Staging in an intercalation compound, with V₂, V₃, V₄, W and μ

Each gallery of an infinite layered host is empty or full, n = 0 or 1, and full galleries must be at least 2 apart. The energy is the sum over i of w = V₂nᵢ₋₂nᵢ + V₃nᵢ₋₃nᵢ + V₄nᵢ₋₄nᵢ + Wnᵢ₋₄nᵢ₋₂nᵢ − μnᵢ. Bound the least energy per gallery, E₀, over all sequences, for (V₂, V₃, V₄, W, μ) = (3, 3, 2, 2, 5), (1, −1, −2, 2, 2) and (2, 2, 2, −2, 1).

A sequence is a walk v → v′ on 8 states, the last four symbols, and w(x) is the cost of appending x, with × if that is forbidden. For any function u, u(v′) − u(v) telescopes, so E₀ ≥ min [w + u(v′) − u(v)] over all steps. Any cycle's mean cost is an upper bound, and the best u reaches the minimum mean cycle.

For (3, 3, 2, 2, 5), no step is cheaper than appending 1 to 0000, so E₀ ≥ −5. Let fₖ(v) = min [w + fₖ₋₁(v′)], with f₀ = 0, be the least cost of k steps from v.

v | w(0) | w(1) | f₁ | f₂ | f₃ | f₄
0000 | 0 | −5 | −5 | −5 | −7 | −7
0001 | 0 | × | 0 | −2 | −2 | −3
0010 | 0 | −2 | −2 | −2 | −3 | −5
0100 | 0 | −2 | −2 | −3 | −5 | −5
0101 | 0 | × | 0 | 0 | −2 | −3
1000 | 0 | −3 | −3 | −5 | −5 | −7
1001 | 0 | × | 0 | −2 | −2 | −3
1010 | 0 | 2 | 0 | −2 | −3 | −5

Cutting the walk into free pieces of k steps gives E₀ ≥ min fₖ/k = −5, −5/2, −7/3, −7/4. Karp's algorithm finds the cycle (00001), which gives E₀ ≤ −1, leaving gaps of 200%, 75%, 67%, 38%. Gaps are relative to the full range of the energy per gallery, from the minimum to the maximum mean cycle, 2. Take u = min [fₖ + k] over k = 0 to 4. Then no excess Δ = w + u(v′) − u(v) + 1 is negative:

v | u | Δ(0) | Δ(1)
0000 | −4 | 1 | 0
0001 | 0 | 0 | ×
0010 | −1 | 0 | 0
0100 | −2 | 0 | 1
0101 | 0 | 0 | ×
1000 | −3 | 0 | 1
1001 | 0 | 0 | ×
1010 | −1 | 0 | 4

Δ vanishes along 0001 → 0010 → 0100 → 1000 → 0000 → 0001, which repeats (00001), which is stage 5, so E₀ = −μ/5 = −1. Other cycles, such as (0000101), have no excess either. In all, 8 steps on 7 states lie on such cycles. The largest eigenvalue of their adjacency matrix is the root 1.1237 of x⁵ + x⁴ − x² − x − 1, whose logarithm, 0.117, is the residual entropy per gallery. Now vary μ alone. As E₀ is concave, certificates at the crossings and limits (not shown) prove the whole table.

a ground state | E₀ | range
(0) | 0 | μ ≤ 0
(00001) | −μ/5 | 0 ≤ μ ≤ 5
(0000101) | (3 − 2μ)/7 | 5 ≤ μ ≤ 27/4
(00101) | (6 − 2μ)/5 | 27/4 ≤ μ ≤ 23
(01) | (7 − μ)/2 | μ ≥ 23

For (1, −1, −2, 2, 2), no step is cheaper than appending 1 to 1000, so E₀ ≥ −2 − 2 = −4.

v | w(0) | w(1) | f₁ | f₂ | f₃ | f₄
0000 | 0 | −2 | −2 | −2 | −3 | −5
0001 | 0 | × | 0 | −1 | −3 | −4
0010 | 0 | −1 | −1 | −3 | −4 | −4
0100 | 0 | −3 | −3 | −4 | −4 | −6
0101 | 0 | × | 0 | −1 | −3 | −4
1000 | 0 | −4 | −4 | −4 | −5 | −7
1001 | 0 | × | 0 | −1 | −3 | −4
1010 | 0 | −1 | −1 | −3 | −4 | −4

So E₀ ≥ min fₖ/k = −4, −2, −5/3, −7/4. Karp's algorithm finds the cycle (001), which gives E₀ ≤ −1, leaving gaps of 300%, 100%, 67%, 75%. Gaps are relative to the full range, 1. Take u = min [fₖ + k] over k = 0 to 4. Then no excess Δ = w + u(v′) − u(v) + 1 is negative:

v | u | Δ(0) | Δ(1)
0000 | −1 | 1 | 0
0001 | 0 | 0 | ×
0010 | −1 | 0 | 1
0100 | −2 | 0 | 0
0101 | 0 | 0 | ×
1000 | −3 | 3 | 0
1001 | 0 | 0 | ×
1010 | −1 | 0 | 1

Δ vanishes along 1001 → 0010 → 0100 → 1001, which repeats (001), which is stage 3, so E₀ = (V₃ − μ)/3 = −1. Other cycles, such as (0001), have no excess either. In all, 6 steps on 5 states lie on such cycles. The largest eigenvalue of their adjacency matrix is the root 1.2207 of x⁴ − x − 1, whose logarithm, 0.199, is the residual entropy per gallery. Now vary μ alone.

a ground state | E₀ | range
(0) | 0 | μ ≤ −2
(0001) | (−2 − μ)/4 | −2 ≤ μ ≤ 2
(001) | (−1 − μ)/3 | 2 ≤ μ ≤ 5
(01) | (1 − μ)/2 | μ ≥ 5

For (2, 2, 2, −2, 1), no step is cheaper than appending 1 to 0000, so E₀ ≥ −1.

v | w(0) | w(1) | f₁ | f₂ | f₃ | f₄
0000 | 0 | −1 | −1 | −1 | −1 | −1
0001 | 0 | × | 0 | 0 | 0 | 0
0010 | 0 | 1 | 0 | 0 | 0 | −1
0100 | 0 | 1 | 0 | 0 | −1 | −1
0101 | 0 | × | 0 | 0 | 0 | 0
1000 | 0 | 1 | 0 | −1 | −1 | −1
1001 | 0 | × | 0 | 0 | 0 | 0
1010 | 0 | 1 | 0 | 0 | 0 | −1

So E₀ ≥ min fₖ/k = −1, −1/2, −1/3, −1/4. Karp's algorithm finds the cycle (00001), which gives E₀ ≤ −1/5, leaving gaps of 114%, 43%, 19%, 7.1%. Gaps are relative to the full range, 7/10. Take u = min [fₖ + (1/5)k] over k = 0 to 4. Then no excess Δ = w + u(v′) − u(v) + 1/5 is negative:

v | u | Δ(0) | Δ(1)
0000 | −4/5 | 1/5 | 0
0001 | 0 | 0 | ×
0010 | −1/5 | 0 | 7/5
0100 | −2/5 | 0 | 8/5
0101 | 0 | 0 | ×
1000 | −3/5 | 0 | 9/5
1001 | 0 | 0 | ×
1010 | −1/5 | 0 | 7/5

Δ vanishes along 0001 → 0010 → 0100 → 1000 → 0000 → 0001, which repeats (00001), which is stage 5, so E₀ = −μ/5 = −1/5. No other cycle ties. A cheapest fault, …(00001) 000001 (00001)…, pays 1/5 on 0000 → 0000. Now vary μ alone.

a ground state | E₀ | range
(0) | 0 | μ ≤ 0
(00001) | −μ/5 | 0 ≤ μ ≤ 10/3
(01) | (2 − μ)/2 | μ ≥ 10/3